Sobolev-type inequalities for a quartic potential in four dimensions

(a) A particle in four dimensions has H = −∇² + V with V = 4r⁴ (ħ²/2m = 1). E₀ is its lowest energy. Bound E₀ from below by integrals over the classically allowed region.
(b) E₀ is its lowest energy with angular momentum ℓ = 2. The rest is as in (a).
(c) E₀ is its lowest energy with angular momentum ℓ = 3. The rest is as in (a).

Bounds are rounded outwards (lower ones down, upper ones up), and integrals are rounded up. Gaps and percentages come from the rounded numbers as printed.

(a) The ground state has no node, so work among radial states. Here ∇²ψ = ψ″ + 3ψ′/r, with weight r³.

On the line, a well −v binds with energy at most κ², where κ^(2p − 1) = Cₚ∫vᵖ, C₁ = 1/2, C₂ = 3/16 and C₃ = 5/36 (Keller's sharp form of Sobolev's inequality). In the variable ln r, H ≥ μ says that the well r²(μ − V) binds with κ ≤ 1. V increases, so for μ = V(R) it is enough that Cₚ∫r^(2p − 1)(μ − V)ᵖ dr over (0, R) is at most 1.

With r = Rs, μ − V = a(1 − s⁴), where a = 4R⁴. Let Iₚ = ∫r^(2p − 1)(μ − V)ᵖ over (0, R).

I₁ = R²(a/3) = 4R⁶/3. At R = 1.05 that is at most 1.787, within the allowed 2, so E₀ ≥ 4·1.05⁴ > 4.86.

I₂ = R⁴(a²/12) = 4R¹²/3. At R = 1.12 that is at most 5.195, within the allowed 16/3, so E₀ ≥ 4·1.12⁴ > 6.29.

I₃ = R⁶(8a³/315) = 512R¹⁸/315. At R = 1.08 that is at most 6.496, within the allowed 36/5, so E₀ ≥ 4·1.08⁴ > 5.44.

Upper bound. The mean energy of any trial state is at least E₀. The state ψ = e^(−ar²/2) has ⟨rⁿ⁺²⟩/⟨rⁿ⟩ = (n + 4)/(2a), and kinetic energy 2a. So ⟨H⟩ = 2a + 24/a², which has a minimum near a = 2.88, and a = 3 gives E₀ ≤ 6 + 8/3 = 26/3 < 8.67.

A more flexible state does better. Take ψ = (1 + r²)φ with φ = e^(−2r²), so that ψ′/φ = −4r³ − 2r. Averaging over the normalized φ², ⟨rⁿ⁺²⟩/⟨rⁿ⟩ = (n + 4)/8, so ⟨r²⟩ = 1/2, ⟨r⁴⟩ = 3/8, ⟨r⁶⟩ = 3/8 and ⟨r⁸⟩ = 15/32. Then
  norm = ⟨r⁴ + 2r² + 1⟩ = 3/8 + 1 + 1 = 19/8
  kinetic = ⟨16r⁶ + 16r⁴ + 4r²⟩ = 6 + 6 + 2 = 14
  potential = ⟨4r⁸ + 8r⁶ + 4r⁴⟩ = 15/8 + 3 + 3/2 = 51/8
and E₀ ≤ (14 + 51/8)/(19/8) = 163/19 < 8.58.

So 6.29 ≤ E₀ ≤ 8.58, a gap of 27% of the zero-point energy. Numerically (uncertified) E₀ ≈ 8.563. On the same scale the lower bounds 4.86, 6.29 and 5.44 miss it by 43%, 27% and 36%, and the upper bounds 8.67 and 8.58 by 1.2% and 0.20%.

(b) Writing ψ = r²Yf(r), with Y a spherical harmonic, makes f a radial function in 8 dimensions, with ∇²f = f″ + 7f′/r and weight r⁷.

In the variable ln r, H ≥ μ says that the well r²(μ − V) binds with κ ≤ 3. V increases, so for μ = V(R) it is enough that Cₚ∫r^(2p − 1)(μ − V)ᵖ dr over (0, R) is at most 3^(2p − 1).

With r = Rs, μ − V = a(1 − s⁴), where a = 4R⁴.

I₁ = R²(a/3) = 4R⁶/3. At R = 1.25 that is at most 5.087, within the allowed 6, so E₀ ≥ 4·1.25⁴ = 625/64 > 9.76.

I₂ = R⁴(a²/12) = 4R¹²/3. At R = 1.475 that is at most 141.4, within the allowed 144, so E₀ ≥ 4·1.475⁴ > 18.93.

I₃ = R⁶(8a³/315) = 512R¹⁸/315. At R = 1.47 that is at most 1670, within the allowed 8748/5, so E₀ ≥ 4·1.47⁴ > 18.67.

Upper bound. The state f = e^(−ar²/2) has ⟨rⁿ⁺²⟩/⟨rⁿ⟩ = (n + 8)/(2a), and kinetic energy 4a. So ⟨H⟩ = 4a + 80/a², which has a minimum near a = 3.42, and a = 7/2 gives E₀ ≤ 14 + 320/49 = 1006/49 < 20.54.

A more flexible state does better. Take f = (1 + 3r²/2)φ with φ = e^(−9r²/4), so that f′/φ = −27r³/4 − 3r/2. Averaging over the normalized φ², ⟨rⁿ⁺²⟩/⟨rⁿ⟩ = (n + 8)/9, so ⟨r²⟩ = 8/9, ⟨r⁴⟩ = 80/81, ⟨r⁶⟩ = 320/243 and ⟨r⁸⟩ = 4480/2187. Then
  norm = ⟨9r⁴/4 + 3r² + 1⟩ = 20/9 + 8/3 + 1 = 53/9
  kinetic = ⟨729r⁶/16 + 81r⁴/4 + 9r²/4⟩ = 60 + 20 + 2 = 82
  potential = ⟨9r⁸ + 12r⁶ + 4r⁴⟩ = 4480/243 + 1280/81 + 320/81 = 9280/243
and E₀ ≤ (82 + 9280/243)/(53/9) = 29206/1431 < 20.41.

So 18.93 ≤ E₀ ≤ 20.41, a gap of 7.3% of the height above the bottom of the well. Numerically (uncertified) E₀ ≈ 20.387. On the same scale the lower bounds 9.76, 18.93 and 18.67 miss it by 52%, 7.1% and 8.4%, and the upper bounds 20.54 and 20.41 by 0.75% and 0.11%.

(c) Writing ψ = r³Yf(r), with Y a spherical harmonic, makes f a radial function in 10 dimensions, with ∇²f = f″ + 9f′/r and weight r⁹.

In the variable ln r, H ≥ μ says that the well r²(μ − V) binds with κ ≤ 4. V increases, so for μ = V(R) it is enough that Cₚ∫r^(2p − 1)(μ − V)ᵖ dr over (0, R) is at most 4^(2p − 1).

With r = Rs, μ − V = a(1 − s⁴), where a = 4R⁴.

I₁ = R²(a/3) = 4R⁶/3. At R = 1.3 that is at most 6.436, within the allowed 8, so E₀ ≥ 4·1.3⁴ = 28561/2500 > 11.42.

I₂ = R⁴(a²/12) = 4R¹²/3. At R = 1.585 that is at most 335.2, within the allowed 1024/3, so E₀ ≥ 4·1.585⁴ > 25.24.

I₃ = R⁶(8a³/315) = 512R¹⁸/315. At R = 1.595 that is at most 7256, within the allowed 36864/5, so E₀ ≥ 4·1.595⁴ > 25.88.

Upper bound. Take f = φ = r e^(−13r²/6), so that f′/φ = 1/r − 13r/3. Averaging over the normalized φ², ⟨rⁿ⁺²⟩/⟨rⁿ⟩ = 3(n + 12)/26, so ⟨1/r²⟩ = 13/15, ⟨r²⟩ = 18/13 and ⟨r⁴⟩ = 378/169. Then
  kinetic = ⟨169r²/9 − 26/3 + 1/r²⟩ = 26 − 26/3 + 13/15 = 91/5
  potential = ⟨4r⁴⟩ = 1512/169
and E₀ ≤ 91/5 + 1512/169 = 22939/845 < 27.15.

So 25.88 ≤ E₀ ≤ 27.15, a gap of 4.7% of the height above the bottom of the well. Numerically (uncertified) E₀ ≈ 27.109. On the same scale the lower bounds 11.42, 25.24 and 25.88 miss it by 58%, 6.9% and 4.5%, and the upper by 0.15%.